The first gap of the optical superlattice 6 cos 2x + 8 cos 4x + 12 cos 6x

An atom on the infinite line has H = −d²/dx² + V with V = 6 cos 2x + 8 cos 4x + 12 cos 6x, of period π, in recoil units. Bound the gap between bands 1 and 2.

Bounds are rounded outwards (lower ones down, upper ones up). Percentages, and bounds on the gap for this V, come from the printed numbers.

V is even, so by Floquet theory gap n lies between the levels aₙ and bₙ that grow out of cos nx and sin nx. Here they are a₁ and b₁, of antiperiod π. Subdividing the period proves V ≥ v = −14.5, against −26 from the amplitudes alone.

a₁ is the lowest level among cos x, cos 3x, cos 5x, …, where
V cos x = 3 cos x + 7 cos 3x + 10 cos 5x + 6 cos 7x
V cos 3x = 7 cos x + 6 cos 3x + 3 cos 5x + 4 cos 7x + 6 cos 9x
V cos 5x = 10 cos x + 3 cos 3x + 3 cos 7x + 4 cos 9x + 6 cos 11x
V cos 7x = 6 cos x + 4 cos 3x + 3 cos 5x + 3 cos 9x + 4 cos 11x + 6 cos 13x
V cos 9x = 6 cos 3x + 4 cos 5x + 3 cos 7x + 3 cos 11x + 4 cos 13x + 6 cos 15x
Twice the mean of f(H − E)g, for f and g up to cos 9x, is the matrix

  [4 − E, 7, 10, 6, 0]
  [7, 15 − E, 3, 4, 6]
  [10, 3, 25 − E, 3, 4]
  [6, 4, 3, 49 − E, 3]
  [0, 6, 4, 3, 81 − E]

At E = −2.16 its pivots in Gaussian elimination (exact in sign) are 6.16, 9.21, 3.33, 18.5 and −0.526. As one is negative, min–max gives a₁ < −2.16. On the omitted waves H − E ≥ q² + v − E, where q ≥ 11 is the wave number. So the Schur complement is at least the matrix minus Σ uuᵀ/(q² + v − E), with u each wave's column of couplings. For the lower bound take E = −2.196:

omitted | u | denominator
cos 11x | (0, 0, 6, 4, 3) | 121 − 14.5 + 2.196 = 108.696
cos 13x | (0, 0, 0, 6, 4) | 169 − 14.5 + 2.196 = 156.696
cos 15x | (0, 0, 0, 0, 6) | 225 − 14.5 + 2.196 = 212.696

The entries that change are
(3, 3): 27.196 − 36/108.696 ≈ 26.8648
(3, 4): 3 − 24/108.696 ≈ 2.7792
(3, 5): 4 − 18/108.696 ≈ 3.8344
(4, 4): 51.196 − 16/108.696 − 36/156.696 ≈ 50.8191
(4, 5): 3 − 12/108.696 − 24/156.696 ≈ 2.7364
(5, 5): 83.196 − 9/108.696 − 16/156.696 − 36/212.696 ≈ 82.8418

The pivots become 6.20, 9.29, 3.31, 17.6 and 0.203. As none is negative, a₁ ≥ −2.196.

b₁ is the lowest level among sin x, sin 3x, sin 5x, …, where
V sin x = −3 sin x − sin 3x − 2 sin 5x + 6 sin 7x
V sin 3x = −sin x − 6 sin 3x + 3 sin 5x + 4 sin 7x + 6 sin 9x
V sin 5x = −2 sin x + 3 sin 3x + 3 sin 7x + 4 sin 9x + 6 sin 11x
V sin 7x = 6 sin x + 4 sin 3x + 3 sin 5x + 3 sin 9x + 4 sin 11x + 6 sin 13x
V sin 9x = 6 sin 3x + 4 sin 5x + 3 sin 7x + 3 sin 11x + 4 sin 13x + 6 sin 15x
Up to sin 9x the matrix is

  [−2 − E, −1, −2, 6, 0]
  [−1, 3 − E, 3, 4, 6]
  [−2, 3, 25 − E, 3, 4]
  [6, 4, 3, 49 − E, 3]
  [0, 6, 4, 3, 81 − E]

At E = −3.173 its pivots are 1.17, 5.32, 24.4, 0.907 and −1.11. As one is negative, b₁ < −3.173. For the lower bound take E = −3.179:

omitted | u | denominator
sin 11x | (0, 0, 6, 4, 3) | 121 − 14.5 + 3.179 = 109.679
sin 13x | (0, 0, 0, 6, 4) | 169 − 14.5 + 3.179 = 157.679
sin 15x | (0, 0, 0, 0, 6) | 225 − 14.5 + 3.179 = 213.679

The entries that change are
(3, 3): 28.179 − 36/109.679 ≈ 27.8508
(3, 4): 3 − 24/109.679 ≈ 2.7812
(3, 5): 4 − 18/109.679 ≈ 3.8359
(4, 4): 52.179 − 16/109.679 − 36/157.679 ≈ 51.8048
(4, 5): 3 − 12/109.679 − 24/157.679 ≈ 2.7384
(5, 5): 84.179 − 9/109.679 − 16/157.679 − 36/213.679 ≈ 83.8270

The pivots become 1.18, 5.33, 24.1, 0.998 and 3.69. As none is negative, b₁ ≥ −3.179.

So 0.977 ≤ a₁ − b₁ ≤ 1.019. With other numbers of waves in each sector:

waves | b₁ | a₁ | uncertainty/gap | time
1 | [−5.9, −1.9] | [−11, 5] | 2028% | 2 ms
2 | [−3.6, −2.1] | [−4.7, 0.6] | 690% | 2 ms
3 | [−3.6, −2.2] | [−2.29, −1.82] | 190% | 2 ms
4 | [−3.182, −3.157] | [−2.23, −2.03] | 23% | 2 ms
5 | [−3.1782, −3.1732] | [−2.196, −2.160] | 4.2% | 2 ms
6 | [−3.1781, −3.1735] | [−2.19167, −2.19096] | 0.54% | 2 ms
7 | [−3.177683, −3.177656] | [−2.19166, −2.19120] | 0.049% | 2 ms
8 | [−3.1776818, −3.1776759] | [−2.191631, −2.191596] | 0.0041% | 7 ms
9 | [−3.1776816, −3.1776789] | [−2.19162848, −2.19162826] | 0.00030% | 2 ms

The gap therefore lies in [0.98605042, 0.98605334]. Against a₁ ≈ −2.19163, the upper bound from five waves, −2.16080, is 0.03083 too high and the lower one, −2.19570, is 0.00407 too low. Using the smallest denominator throughout would leave it 0.00449 too low. Aronszajn's projection of V − v on the same waves leaves it 0.00224 too low.

A band's Wannier function is centred on x = 0 if its two edges have the same parity, and on π/2 otherwise (Kohn, Zak). Certified with up to 24 waves, and rounded outwards:

band | bottom | top | centre
1 | a₀ ≥ −3.43 | b₁ ≤ −3.17 | π/2
2 | a₁ ≥ −2.20 | b₂ ≤ −1.70 | π/2
3 | a₂ ≥ 1.81 | b₃ ≤ 2.24 | π/2

Changing one amplitude:

amplitude of cos 6x | a₁ − b₁
−12 | [1.17, 1.18]
0 | [1.61, 1.62]
6 | [1.43, 1.44]
12 | [0.986, 0.987]
24 | [0.184, 0.185]
36 | [−0.0832, −0.0831]

The change of sign proves that gap 1 closes for some amplitude between 24 and 36.